Li²⁺ in a narrow cone with a Robin wall: local-energy bounds

In atomic units, H = −½∇² − 3/r acts in the 3D continuum region r < 4, cos θ > √(3/5), with ∂ψ/∂r = −0.25ψ at r = 4 and ψ = 0 on the cone. Bound E, the second level with the angular factor 5cos³θ − 3cos θ, from both sides. Levels are counted within that sector.

Bounds are rounded outwards (lower ones down, upper ones up). Gaps come from the printed numbers.

The angular factor is an eigenfunction of the angular Laplacian with eigenvalue −12. Put r = 4x and write the radial function as r³ f(x). On 0 < x < 1,
  Hf = [−x f″ − 8f′ − 24f]/(32x).
The boundary condition is f′(1) = −4f(1). Any such f with one simple node and a bounded local energy e = Hf/f is the second eigenfunction of H − e, with eigenvalue 0, so E lies between the extremes of e. The node is put at x = 10/13. For e to stay finite, f needs f′(0) = −3f(0) (the cusp) and f″(10/13) = −(52/5)f′(10/13).

The simplest choice is f = 482000 − 1446000x + 1379400x² − 374504x³ − 44109x⁴ = (10 − 13x)(48200 − 81940x + 31418x² + 3393x³). Then e = (246870 − 225831x − 20358x²)/(385600 − 655520x + 251344x² + 27144x³), which is least at x = 1 and greatest near x = 0.84, so 227/2856 ≤ E ≤ 1.51.

Degree 5 allows:
  f = (10 − 13x)(3000 − 5100x + 640x² + 2797x³ − 1274x⁴) = 30000 − 90000x + 72700x² + 19650x³ − 49101x⁴ + 16562x⁵,
  f′ = −90000 + 145400x + 58950x² − 196404x³ + 82810x⁴,
  f″ = 145400 + 117900x − 589212x² + 331240x³,
  32x·Hf = 851400x − 2334300x² + 1688844x³ + 184704x⁴ − 397488x⁵,
  e = (21285 − 30687x + 2328x² + 7644x³)/(24000 − 40800x + 5120x² + 22376x³ − 10192x⁴).
Expand both polynomials in x^j(1 − x)^(4 − j):
j | numerator | denominator | ratio
0 | 21285 | 24000 | 0.887
1 | 54453 | 55200 | 0.986
2 | 37977 | 26720 | 1.421
3 | 5379 | 6216 | 0.865
4 | 570 | 504 | 1.131
The denominators are positive, so f has no other zero and e is a weighted mean of the ratios. Rows 3 and 2, rounded outwards, prove 0.865 ≤ E ≤ 1.422. Subdivision sharpens that to 0.886 ≤ E ≤ 1.131, with e least at x = 0.

Degree 8 does better:
  f = (10 − 13x)(4600 − 7820x − 471x² + 7444x³ − 2643x⁴ − 2879x⁵ + 2366x⁶ − 507x⁷) = 46000 − 138000x + 96950x² + 80563x³ − 123202x⁴ + 5569x⁵ + 61087x⁶ − 35828x⁷ + 6591x⁸,
  f′ = −138000 + 193900x + 241689x² − 492808x³ + 27845x⁴ + 366522x⁵ − 250796x⁶ + 52728x⁷,
  f″ = 193900 + 483378x − 1478424x² + 111380x³ + 1832610x⁴ − 1504776x⁵ + 369096x⁶,
  32x·Hf = 1566900x − 4743690x² + 3487376x³ + 2622708x⁴ − 4898442x⁵ + 2045056x⁶ + 68952x⁷ − 158184x⁸,
  e = (78345 − 135336x − 1568x² + 129097x³ − 77096x⁴ + 2028x⁵ + 6084x⁶)/(73600 − 125120x − 7536x² + 119104x³ − 42288x⁴ − 46064x⁵ + 37856x⁶ − 8112x⁷).
Expand both polynomials in x^j(1 − x)^(7 − j):
j | numerator | denominator | ratio
0 | 78345 | 73600 | 1.0645
1 | 413079 | 390080 | 1.0590
2 | 831661 | 787344 | 1.0563
3 | 833292 | 780624 | 1.0675
4 | 458967 | 432368 | 1.0615
5 | 144847 | 135136 | 1.0719
6 | 23799 | 22080 | 1.0779
7 | 1554 | 1440 | 1.0792
Rows 2 and 7, rounded outwards, prove 1.0562 ≤ E ≤ 1.0792.

The next level in the sector is Δ ≈ 1.96 higher. Polynomials that share a numerical solution's node, near x = 0.7684, are fitted to flatten e about its energy. Checked exactly, they give:
degree | lower | upper | gap/Δ | seconds
6 | 1.053 | 1.083 | 0.015 | 0.01
8 | 1.06622 | 1.06642 | 1.0e-4 | 0.02
10 | 1.066321 | 1.066332 | 5.6e-6 | 0.03
12 | 1.06632609 | 1.06632628 | 9.7e-8 | 0.06

At E ≈ 1.0663 the eigenfunction's series begins 1 − 3x + 2.10x² + 1.73x³ − 2.57x⁴ + 0.0468x⁵, and f/46000 begins 1 − 3x + 2.11x² + 1.75x³ − 2.68x⁴ + 0.121x⁵. The printed f of degree 8 has ⟨r⟩ ≈ 2.494, against 2.495 for the eigenfunction (both uncertified). Its bounds are 0.012 Δ apart, while its mean energy is only 4.8e-6 Δ below E (from unrounded values). With the node held at 10/13, the fit of degree 12 gives only 1.061 ≤ E ≤ 1.080, a gap of 0.0097 Δ.

Local-energy bounds on the same level as the outer wall moves:
outer wall's r | lower | upper
2.8 | 2.9498 | 2.9499
3.6 | 1.4734 | 1.4735
4 | 1.0663 | 1.0664
5.2 | 0.4024 | 0.4025